Delsarte–Yudin bounds for 96 particles on the sphere S¹⁰ with the Coulomb repulsion 1/r

N = 96 classical particles lie on the unit sphere in ℝ¹¹, and r is the chord between two. The energy E sums 1/r over all 4560 pairs, and E₀ is its minimum.

Bounds are rounded outwards (lower ones down, upper ones up). Gaps come from the printed bounds.

With t = x·y = 1 − r²/2, a pair has f(t) = 1/(2 − 2t)^(1/2). The zonal polynomials of S¹⁰ are P₁ = t, P₂ = (11t² − 1)/10, P₃ = (13t³ − 3t)/10, P₄ = (65t⁴ − 26t² + 1)/40, P₅ = (17t⁵ − 10t³ + t)/8, … By the addition theorem, each structure factor S_k = 1 + (1/48) Σ_pairs P_k(t) is a sum of squares. For h = Σ c_k P_k,
E = 4608 c₀ − 48 h(1) + Σ_pairs (f − h) + 48 Σ_(k≥1) c_k S_k,
so E₀ ≥ 4608 c₀ − 48 h(1) if h ≤ f and c₁, c₂, … ≥ 0.

Where should h touch f? The uniform moments are ⟨t^j⟩ = 0, 1/11, 0, 3/143, 0, … If S₁ to S_m vanished, a particle's 95 partners would have Σ t^j = 96⟨t^j⟩ − 1 = −1, 85/11, −1, 145/143, −1, … up to j = m. Rule m, the Gauss or Radau quadrature for these sums, puts w partners at each root t of a polynomial. As f's derivatives are nonnegative, its Hermite interpolant there is an h ≤ f. Each has c_k ≥ 0, and proves E₀ ≥ 48 Σ w f. The last column is the rule's own 1 + Σ w P_(m+1)(t), which no real configuration can make negative. All entries are calculated from the unrounded t and w.
m | polynomial | t (w) | f(t) | lower bound | S_(m+1)
1 | 95t + 1 | −0.011 (95) | 0.7034 | 3207.5 | −8.5
2 | (t + 1)(517t − 37) | −1 (7.28), 0.072 (87.72) | 0.5000, 0.7339 | 3264.6 | −8.1
3 | 462t² + 55t − 37 | −0.349 (39.45), 0.230 (55.55) | 0.6089, 0.8056 | 3301.11 | −0.45
4 | (t + 1)(481t² + 36t − 37) | −1 (0.41), −0.317 (42.03), 0.242 (52.56) | 0.5000, 0.6161, 0.8124 | 3302.41 | 1.1
At m = 5, 247t³ + 715t² + 53t − 55 has a root outside (−1, 1). Rule 4 has S₆ = 2.3, S₇ = 0.32, S₈ = 1.0, S₉ = 0.72, S₁₀ = 1.5, and nothing negative up to k = 18, so by duality those degrees add nothing.

For an explicit h of degree 4, round the nodes to −1, −0.3, −0.3, 0.2, 0.2 (doubled where h is tangent). Calculated unrounded and shown to 5 decimals, f's divided differences are
order 0: 0.5, 0.62017, 0.62017, 0.79057, 0.79057
order 1: 0.17168, 0.23853, 0.34079, 0.49411
order 2: 0.0955, 0.20453, 0.30663
order 3: 0.09085, 0.20421
order 4: 0.09446
h = 0.5 + 0.17168(t + 1) + 0.0955(t + 1)(t + 0.3) + 0.09085(t + 1)(t + 0.3)² + 0.09446(t + 1)(t + 0.3)²(t − 0.2)
= 0.7068 + 0.35398t + 0.27582t² + 0.2231t³ + 0.09446t⁴
= 0.73386 + 0.40547 P₁ + 0.28509 P₂ + 0.17161 P₃ + 0.05813 P₄.
Here f − h = (t + 1)(t + 0.3)²(t − 0.2)² f⁽⁵⁾(ξ)/120 ≥ 0, h(1) = 1.65416 and E₀ ≥ 3302.2.

The best of 575 numerical descents has, numerically, 96 inequivalent sites, with t from −0.689 to 0.408. Its verified energy gives 3302.41 ≤ E₀ ≤ 3303.71. Random positions average 3361.38, so the correlation energy (the amount that the upper bound saves) is 57.67. Relative to the correlation energy, the gap is 167% at degree 1, 68% at 2, 4.5% at 3 and 2.3% at 4.

Of the remaining gap of 1.30, Σ (f − h) supplies 84.6% (all shares are uncertified, and from unrounded values). Here the trial's pairs are assigned to the relaxed optimum's nearest shell in t:
r | partners, relaxed | partners, trial | share of gap
1.231 | 52.6 | 53.33 | 50.3%
1.623 | 42.0 | 41.65 | 34.1%
2.000 | 0.41 | 0.02 | 0.2%
The S_k supply 15.4%. Forbidding P_k at degree 4 adds the last column to the relative gap. A 0 means zero within the solvers' tolerance.
k | c_k | relaxed S_k | trial S_k | share of gap | loss
1 | 0.408 | 0 | 5.6×10⁻⁹ | under 0.1% | 1100%
2 | 0.291 | 0 | 7.6×10⁻⁵ | 0.1% | 164%
3 | 0.180 | 0 | 0.0032 | 2.1% | 65%
4 | 0.0624 | 0 | 0.057 | 13.2% | 2.2%

No slack term can exceed the gap, so a ground state has every r ≥ 0.34 (by interval bounds on the last f − h; the trial's least is 1.088) and S₁ ≤ 1.30/(48c₁) ≤ 0.067, or |Σx| ≤ 2.6.